Testing a trial state with one node for a sum of exponentials

(a) A particle in three dimensions has H = −∇² + V with V = −12e^(−r) − 16e^(−3r) (ħ²/2m = 1). E₀ < E₁ < … are its levels among s states. On u = rψ, with u(0) = 0, H acts as −u″ + Vu. Put z = 1 − e^(−r) ∈ (0, 1), so that z′ = 1 − z and V = −28 + 60z − 48z² + 16z³. The state u = (z − 5/12)φ with φ = z e^(−2r) has as many nodes as the eigenfunction of E₁, and mean energy C. Prove or refute the claim E₁ ≤ C.
(b) As in (a), with V = −36e^(−r) − 16e^(−3r) (which becomes −52 + 84z − 48z² + 16z³) and u = (z − 1/3)φ in place of (z − 5/12)φ.

Bounds are rounded outwards (lower ones down, upper ones up), and C is rounded towards E₁. Gaps and percentages come from the rounded numbers as printed.

(a) The variational principle covers the trial state only if it is orthogonal to the exact lowest state. Here u′/φ = −5/(12z) + 13/4 − 4z. Averaging over the normalized φ², ⟨zⁿ⁺¹⟩/⟨zⁿ⟩ = (n + 3)/(n + 7), so ⟨1/z²⟩ = 15, ⟨1/z⟩ = 3, ⟨z⟩ = 3/7, ⟨z²⟩ = 3/14, ⟨z³⟩ = 5/42, ⟨z⁴⟩ = 1/14 and ⟨z⁵⟩ = 1/22. Then
  norm = ⟨25/144 − 5z/6 + z²⟩ = 25/144 − 5/14 + 3/14 = 31/1008
  kinetic = ⟨25/(144z²) − 65/(24z) + 667/48 − 26z + 16z²⟩ = 125/48 − 65/8 + 667/48 − 78/7 + 24/7 = 37/56
  potential = ⟨−175/36 + 135z/4 − 259z²/3 + 925z³/9 − 184z⁴/3 + 16z⁵⟩ = −175/36 + 405/28 − 37/2 + 4625/378 − 92/21 + 8/11 = −655/2079
so C = (37/56 − 655/2079)/(31/1008) = 11498/1023 > 11.23.

Let ξ = P exp(−∫W dr) have one node. States that vanish at ξ's node form a subspace of codimension one, on which Barta's argument works on each side, so E₁ ≥ inf U with U = Hξ/ξ = V + W′ − W² + (2WP′ − P″)/P. W is chosen to cancel the pole, and primes mean d/dr. Take P = z − 11/20 and W = 2z − 22/(25z). Then
  2WP′ − P″ = −44/(25z) + 69/25 + 3z − 4z² = (16/(5z) + 4/5 − 4z)(z − 11/20)
  V + W′ − W² = 66/(625z²) − 22/(25z) − 562/25 + 58z − 52z² + 16z³
  U = 66/(625z²) + 58/(25z) − 542/25 + 54z − 52z² + 16z³
  z²(U + 32/25) = 66/625 + 58z/25 − 102z²/5 + 54z³ − 52z⁴ + 16z⁵ = (1 − z)[(z − 1/3)²[z(76/3 − 16z) + 2/3] + 4/675 + 4z/135] + 16/625 ≥ 0
so E₁ ≥ −32/25 = −1.28.

A second Ritz value is always an upper bound. Take φ = z e^(−r/2) and the orthogonal χ = (z − 3/4)φ. Matrix elements are taken as (g, Hh) = ∫(g′h′ + Vgh). Averaging over the normalized φ², ⟨zⁿ⁺¹⟩/⟨zⁿ⟩ = (n + 3)/(n + 4), so ⟨1/z²⟩ = 3, ⟨1/z⟩ = 3/2, ⟨z⟩ = 3/4, ⟨z²⟩ = 3/5, ⟨z³⟩ = 1/2, ⟨z⁴⟩ = 3/7 and ⟨z⁵⟩ = 3/8. Then
  (φ, Hφ) = ⟨1/z² − 3/z − 103/4 + 60z − 48z² + 16z³⟩ = 3 − 9/2 − 103/4 + 45 − 144/5 + 8 = −61/20
  (φ, Hχ) = ⟨−3/(4z²) + 17/(4z) + 221/16 − 277z/4 + 96z² − 60z³ + 16z⁴⟩ = −9/4 + 51/8 + 221/16 − 831/16 + 288/5 − 30 + 48/7 = 16/35
  (χ, Hχ) = ⟨9/(16z²) − 75/(16z) − 143/64 + 481z/8 − 555z²/4 + 141z³ − 72z⁴ + 16z⁵⟩ = 27/16 − 225/32 − 143/64 + 1443/32 − 333/4 + 141/2 − 216/7 + 6 = −41/448
  ‖χ‖² = ⟨9/16 − 3z/2 + z²⟩ = 9/16 − 9/8 + 3/5 = 3/80
The Ritz values solve (E + 61/20)(E + 205/84) = 4096/735, so E₀ ≤ −1153/420 − √((32/105)² + 4096/735) < −5.12 and E₁ ≤ −1153/420 + √((32/105)² + 4096/735) < −0.36. That is less than C, so the claim is true here.

So −1.28 ≤ E₁ ≤ −0.36, a gap of 19% of the spacing E₁ − E₀ (4.74). Numerically (uncertified) E₁ ≈ −0.569. On the same scale the lower bound misses it by 15%, and the upper by 4.4%.

(b) Here u′/φ = −1/(3z) + 3 − 4z. Averaging over the normalized φ², ⟨zⁿ⁺¹⟩/⟨zⁿ⟩ = (n + 3)/(n + 7), so ⟨1/z²⟩ = 15, ⟨1/z⟩ = 3, ⟨z⟩ = 3/7, ⟨z²⟩ = 3/14, ⟨z³⟩ = 5/42, ⟨z⁴⟩ = 1/14 and ⟨z⁵⟩ = 1/22. Then
  norm = ⟨1/9 − 2z/3 + z²⟩ = 1/9 − 2/7 + 3/14 = 5/126
  kinetic = ⟨1/(9z²) − 2/z + 35/3 − 24z + 16z²⟩ = 5/3 − 6 + 35/3 − 72/7 + 24/7 = 10/21
  potential = ⟨−52/9 + 44z − 340z²/3 + 1060z³/9 − 176z⁴/3 + 16z⁵⟩ = −52/9 + 132/7 − 170/7 + 2650/189 − 88/21 + 8/11 = −1348/2079
so C = (10/21 − 1348/2079)/(5/126) = −716/165 > −4.4.

The Hulthén potential V₀ = −13/z has levels eₙ = −(13 + (n + 1)²)²/(2n + 2)² while (n + 1)² < 13, and a continuum from −13. Since
  z(V − V₀ − 47/8) = 13 − 463z/8 + 84z² − 48z³ + 16z⁴ = 16(z² − 3z/2 + 1/2)² + 32(z − 271/512)² + 287/8192 ≥ 0
min–max gives E₁ ≥ −289/16 + 47/8 = −195/16.

Take φ = z e^(−r) and the orthogonal χ = (z − 3/5)φ. Averaging over the normalized φ², ⟨zⁿ⁺¹⟩/⟨zⁿ⟩ = (n + 3)/(n + 5), so ⟨1/z²⟩ = 6, ⟨1/z⟩ = 2, ⟨z⟩ = 3/5, ⟨z²⟩ = 2/5, ⟨z³⟩ = 2/7, ⟨z⁴⟩ = 3/14 and ⟨z⁵⟩ = 1/6. Then
  (φ, Hφ) = ⟨1/z² − 4/z − 48 + 84z − 48z² + 16z³⟩ = 6 − 8 − 48 + 252/5 − 96/5 + 32/7 = −498/35
  (φ, Hχ) = ⟨−3/(5z²) + 22/(5z) + 109/5 − 482z/5 + 564z²/5 − 288z³/5 + 16z⁴⟩ = −18/5 + 44/5 + 109/5 − 1446/25 + 1128/25 − 576/35 + 24/7 = 219/175
  (χ, Hχ) = ⟨9/(25z²) − 96/(25z) − 122/25 + 1836z/25 − 4027z²/25 + 3684z³/25 − 336z⁴/5 + 16z⁵⟩ = 54/25 − 192/25 − 122/25 + 5508/125 − 8054/125 + 7368/175 − 72/5 + 8/3 = −1046/2625
  ‖χ‖² = ⟨9/25 − 6z/5 + z²⟩ = 9/25 − 18/25 + 2/5 = 1/25
The Ritz values solve (E + 498/35)(E + 1046/105) = 47961/1225, so E₀ ≤ −254/21 − √((32/15)² + 47961/1225) < −18.7 and E₁ ≤ −254/21 + √((32/15)² + 47961/1225) < −5.4. That is less than C, so the claim is true here.

So −12.2 ≤ E₁ ≤ −5.4, a gap of 55% of the spacing E₁ − E₀ (12.3). Numerically (uncertified) E₁ ≈ −6.89. On the same scale the lower bound misses it by 43%, and the upper by 12%.